An exciton moving across a magnetic field

An electron and a hole with mass ratio m_h/m_e = 1 have pseudomomentum K = 2 across a field B = 1, which puts their guiding centres K/B = 2 apart. In units with reduced mass and Coulomb coupling 1, their relative motion has H = ½p² + 0.125(x − 2)² + 0.125y² − 1/r. Enclose E, the lowest level with odd parity under y → −y and even parity under z → −z, in the 3D continuum.

Bounds, including intermediate ones, are rounded outwards (lower ones down, upper ones up). Gaps and percentages come from the printed numbers.

Expanded, H = H₀ − 1/r with H₀ = ½p² + 0.125ρ² − ½x + 0.5, where ρ² = x² + y². Its normal modes have Ω = 0.5 along x; Ω = 0.5 along y, with one quantum of 0.5 for the odd parity, and motion along z is free. So its spectrum in the sector starts at E₀ = 1.

Dropping the harmonic terms leaves the Coulomb level n = 2, so E ≥ −1/8. Giving 0.215p² to the attraction puts its level n = 2 at −0.125/0.43. Then H₀ − 0.215p² starts at 1·√0.57 ≥ 0.7549. Together, E ≥ 0.4642. From above, the trial function r e^(−λr) with nℓ, abs(m) = 2p, 1 has ⟨H⟩ = 0.5λ² − 0.5λ + 0.5 + 0.75/λ², and λ = 1.3 gives E ≤ 1.1388.

To prove E ≥ ε, show that H − ε has no negative eigenvalue. For a share t of the kinetic energy, write H − ε = [t(p² + λ²)/2 − 1/r] + W. The bracket is diagonal in the Sturmians, which are Coulomb functions with the common exponent λ and ⟨1/r⟩ = 1. Its entries are tλn − 1, with n = radial nodes + ℓ + 1, so only the first few are negative. If W ≥ 0, then W ≥ WP(PWP)⁻¹PW for any projector P (Aronszajn), and with P on a few Sturmians that leaves a finite matrix. For one function φ, with w = ⟨s, Wφ⟩ on each Sturmian s, the determinant changes sign, so that one negative eigenvalue is lifted, if ⟨φ, Wφ⟩ + Σw²/(tλn − 1) < 0. Sturmians left out of a table have w = 0.

Take t = 0.26, λ = 1.5 and ε = 0.56. Then H₀ − 0.13p² starts at 1·√0.74 ≥ 0.86023. That is at least ε + tλ²/2 = 0.8525, so W ≥ 0. For the single Sturmian φ with nℓ, abs(m) = 2p, 1,
  Wφ = [2.22/r − 1.185 + 0.125ρ² − ½x]φ.
The table has each operator's element between s and φ at λ = 1. By scaling, w is their sum with the weights −1.185/1.5 = −0.79, 0.125/1.5³ ≈ 0.037037 and −0.5/1.5² ≈ −0.22222, plus 2.22 for s = φ.
s (nℓ, abs(m)) | overlap | ρ² | x | w | tλn − 1 | w²/(tλn − 1)
2p, 1 | 2 | 12 | 0 | 1.084 | −0.22 | −5.341
3p, 1 | −1 | −18 | 0 | 0.1233 | 0.17 | 0.08943
3d, 2 | 0 | 0 | −3 | 0.6667 | 0.17 | 2.615
4p, 1 | 0 | 18√10/5 | 0 | 0.4216 | 0.56 | 0.3174
4d, 2 | 0 | 0 | √6/2 | −0.2722 | 0.56 | 0.1323
4f, 1 | 0 | −8√15/5 | 0 | −0.2295 | 0.56 | 0.09405
5p, 1 | 0 | −6√5/5 | 0 | −0.09938 | 0.95 | 0.010
5f, 1 | 0 | 2√30/5 | 0 | 0.08114 | 0.95 | 0.0069
The last column and ⟨φ, Wφ⟩ = 1.084 add up to −0.99 < 0. That lifts the bracket's only negative entry, so E ≥ 0.56.

A mixture φ = Σ c·s does better, at t = 0.23, λ = 1.5 and ε = 0.611. Then H₀ − 0.115p² starts at 1·√0.77 ≥ 0.87749. That covers ε + tλ²/2 = 0.86975. With ⟨X⟩ for ⟨s, Xφ⟩ at λ = 1.5,
  w = ⟨s, Wφ⟩ = 1.155·n·c − 1.236⟨1⟩ + 0.125⟨ρ²⟩ − 0.5⟨x⟩.
s (nℓ, abs(m)) | c | ⟨1⟩ | ⟨ρ²⟩ | ⟨x⟩ | w | tλn − 1 | w²/(tλn − 1)
2p, 1 | 6 | 8.667 | 26.67 | 2.667 | 5.148 | −0.31 | −85.49
3p, 1 | −1 | −6.0000 | −46.222 | −4.0000 | 0.1733 | 0.035 | 0.8581
3d, 2 | −2 | −4.0000 | −21.333 | −10.000 | 0.3474 | 0.035 | 3.448
4p, 1 | 0 | 1.054 | 37.10 | 2.530 | 2.070 | 0.38 | 11.28
4d, 2 | 0 | 1.633 | 26.13 | 5.988 | −1.746 | 0.38 | 8.022
4f, 3 | 0 | 0 | 0 | 5.333 | −2.667 | 0.38 | 18.72
4f, 1 | 0 | 0 | −15.61 | −1.377 | −1.263 | 0.38 | 4.198
5p, 1 | 0 | 0 | −14.31 | −0.5963 | −1.491 | 0.725 | 3.066
5d, 2 | 0 | 0 | −13.97 | −1.018 | −1.237 | 0.725 | 2.111
5f, 3 | 0 | 0 | 0 | −1.8856 | 0.9428 | 0.725 | 1.226
5f, 1 | 0 | 0 | 8.439 | 0.4869 | 0.8114 | 0.725 | 0.9081
5g, 2 | 0 | 0 | 6.719 | 0 | 0.8399 | 0.725 | 0.9730
6p, 1 | 0 | 0 | 2.103 | 0 | 0.2629 | 1.07 | 0.065
6d, 2 | 0 | 0 | 2.851 | 0 | 0.3564 | 1.07 | 0.12
6f, 1 | 0 | 0 | −1.377 | 0 | −0.1721 | 1.07 | 0.028
6g, 2 | 0 | 0 | −2.125 | 0 | −0.2656 | 1.07 | 0.066
Here Σ cw = 30.02 and the last column sums to −30.40. Their total is negative, so E ≥ 0.611.

Now P takes all Sturmians with n ≤ N. The upper bound is Rayleigh–Ritz's in the same shells, with its own λ, and both are checked in interval arithmetic.
N | functions | λ | t | lower | upper | gap/binding | seconds, given λ
2 | 1 | 1.5 | 0.26 | 0.56 | 1.14 | 1.7 | 0.02
3 | 3 | 1.6 | 0.21 | 0.611 | 0.85 | 0.72 | 0.03
4 | 7 | 1.6 | 0.2 | 0.638 | 0.741 | 0.31 | 0.02
6 | 22 | 1.6 | 0.19 | 0.656 | 0.682 | 0.078 | 0.04
8 | 50 | 2 | 0.133 | 0.6647 | 0.6711 | 0.019 | 0.06
11 | 125 | 2 | 0.13 | 0.66798 | 0.66871 | 0.0022 | 0.1
15 | 308 | 2 | 0.13 | 0.668448 | 0.668495 | 1.4e-4 | 0.4
18 | 525 | 2.5 | 0.091 | 0.6684776 | 0.6684838 | 1.9e-5 | 1
The binding energy obeys 0.3315162 ≤ E₀ − E ≤ 0.3315224, and relative gaps use its lower end. The earlier lower bounds fall short of the best upper one by 239% (free atom), 62% (shared kinetic energy), 33% (one-function projection) and 17% (mixture).

Keeping only the lowest angular momenta, at N = 15 and the same λ, with t searched afresh:
max ℓ | its weight in ψ at N = 18 (uncertified) | lower | upper
1 | 0.4982 | 0.54 | 1.08
2 | 0.3285 | 0.621 | 0.80
3 | 0.1128 | 0.647 | 0.715
4 | 0.0403 | 0.657 | 0.686
5 | 0.0125 | 0.6628 | 0.6757

The best Ritz function's moments (uncertified), with the first trial's in brackets, are ⟨1/r⟩ ≈ 0.405 (0.650), ⟨x²⟩ ≈ 3.67 (0.888), ⟨y²⟩ ≈ 2.71 (2.66), ⟨z²⟩ ≈ 2.88 (0.888) and ⟨x⟩ ≈ 1.63 (0).

Other levels, bounded the same way:
sector | level | lower | upper | level − E ≥ | ≤
even in y, even in z | 1 | −0.01700 | −0.01699 | −0.68549 | −0.68546
even in y, odd in z | 1 | 0.3082 | 0.3093 | −0.3603 | −0.3591
odd in y, odd in z | 1 | 0.8292 | 0.8332 | 0.1607 | 0.1648

Varying K/B, which leaves E₀ the same:
K/B | binding at least | at most
0.2 | 0.45498 | 0.45500
1.2 | 0.40347 | 0.40348
2 | 0.33151 | 0.33153
2.6 | 0.27937 | 0.27956